11 repelling beads joined by 10 springs into a tree

Classical beads a to k move in three dimensions. Each of the springs ab, bc, bg, bh, bi, bj, bk, cd, cf, de has the energy r²/2, and each of the 55 pairs of beads adds 1/r, r being their distance. Springs can cross. Enclose the lowest energy E₀.

Bounds are rounded outwards (lower ones down, upper ones up), the best c down, and energies in other dimensions up. Unless stated otherwise, gaps come from the printed bounds, and shares of the gap are rounded so that they add up.

For any w > 0, 1/r ≥ m(w) − wr²/2 with m = (3/2)w^(1/3), and equality at w = 1/r³. Giving each pair a weight w leaves Σ m(w) plus a quadratic form in the positions, with the matrix Ω = L − L(w), where L is the springs' graph Laplacian and L(w) that of the weights. So Ω ⪰ 0 proves E₀ ≥ Σ m(w).

Equal weights. The degrees are 1, 7, 3, 2, 1, 1, 1, 1, 1, 1, 1, and det(λ − L) = λ(λ − 1)⁵(λ⁵ − 15λ⁴ + 70λ³ − 122λ² + 71λ − 11). Its lowest nonzero root, 0.2429, must cover the eigenvalue 11w of L(w), so w = 0.02208 (rounded down) and E₀ ≥ 23.14.

Paths. There are 10, 25, 14, 6 pairs at graph distances D = 1, 2, 3, 4. Try w = c/D³. By Cauchy–Schwarz a pair's r² is at most D times the sum of r² along a shortest path, so it loads each spring there by c/D², shared equally among such paths. The loads, divided by c, are
bc: 1 + 8/4 + 13/9 + 6/16 = 4.8194
cd: 1 + 3/4 + 8/9 + 6/16 = 3.0139
ab bg bh bi bj bk: 1 + 6/4 + 2/9 + 1/16 = 2.7847
cf: 1 + 2/4 + 7/9 = 2.2778
de: 1 + 1/4 + 2/9 + 6/16 = 1.8472
Loads up to 1 keep Ω ⪰ 0, so c ≈ 0.2075. The unrounded c gives m ≈ 0.8880, 0.4440, 0.2960, 0.2220 and E₀ ≥ 25.45. Testing Ω directly allows c = 0.3292, for 29.69.

Free weights. E is convex in the Gram matrix of the beads, so its minimum in 10 dimensions is easy to find, and its unrounded distances give the best w, here rounded down.
pairs | D | r | w | m | r in 3D
ab bg bh bi bj bk | 1 | 1.454 | 0.324 | 1.0302 | 1.46–1.51
bc | 1 | 2.060 | 0.114 | 0.7273 | 2.09
cd | 1 | 1.525 | 0.282 | 0.9837 | 1.53
cf | 1 | 1.264 | 0.495 | 1.1866 | 1.26
de | 1 | 1.195 | 0.585 | 1.2545 | 1.20
ac cg ch ci cj ck | 2 | 2.825 | 0.0443 | 0.5308 | 2.63–3.60
ag ah ai aj ak gh gi gj gk hi hj hk ij ik jk | 2 | 2.169 | 0.0979 | 0.6913 | 1.70–2.76
bd | 2 | 3.443 | 0.0245 | 0.4357 | 3.49
bf | 2 | 2.972 | 0.038 | 0.5043 | 3.02
ce | 2 | 2.719 | 0.0497 | 0.5515 | 2.73
df | 2 | 1.940 | 0.136 | 0.7714 | 1.90
ad dg dh di dj dk | 3 | 4.074 | 0.0147 | 0.3674 | 3.69–4.96
af fg fh fi fj fk | 3 | 3.625 | 0.0209 | 0.4132 | 3.14–4.47
be | 3 | 4.605 | 0.0102 | 0.3253 | 4.66
ef | 3 | 2.922 | 0.04 | 0.5130 | 2.88
ae eg eh ei ej ek | 4 | 5.174 | 0.00721 | 0.2898 | 4.71–6.11
Ω has the diagonal 0.099, 4.869, 1.794, 0.884, 0.272, 0.166, 0.099, 0.099, 0.099, 0.099, 0.099, and exact elimination finds only the positive pivots 0.1, 0.271, 0.515, 0.420, 0.001, 0.001, 0.001, 0.001, 0.001, 0.0007. So E₀ ≥ 33.41. Weights of 14 digits (0.01 s) give 33.43, and with the best of 150 descents in 3D,
33.43 ≤ E₀ ≤ 33.99.

Relative to the upper bound, the gap is 32% with equal weights, 25% with paths, 13% with the best c and 1.6% with free weights. The relaxed optimum spans 7 dimensions (numerically), with Σx² = 34.6, 2.82, 2.35, 2.35, 2.35, 2.35, 2.35 along its principal axes. The trial has Σx² = 37.1, 7.79, 5.29. Of the gap, from unrounded values, under 0.1% is the quadratic form Ω, and the tangents lose over 99.9%, led by the rows of ag (78.5%), ac (7.5%) and af (6.7%). The best energies found in 1D (42.02) and in 2D (35.21) obey the same bound.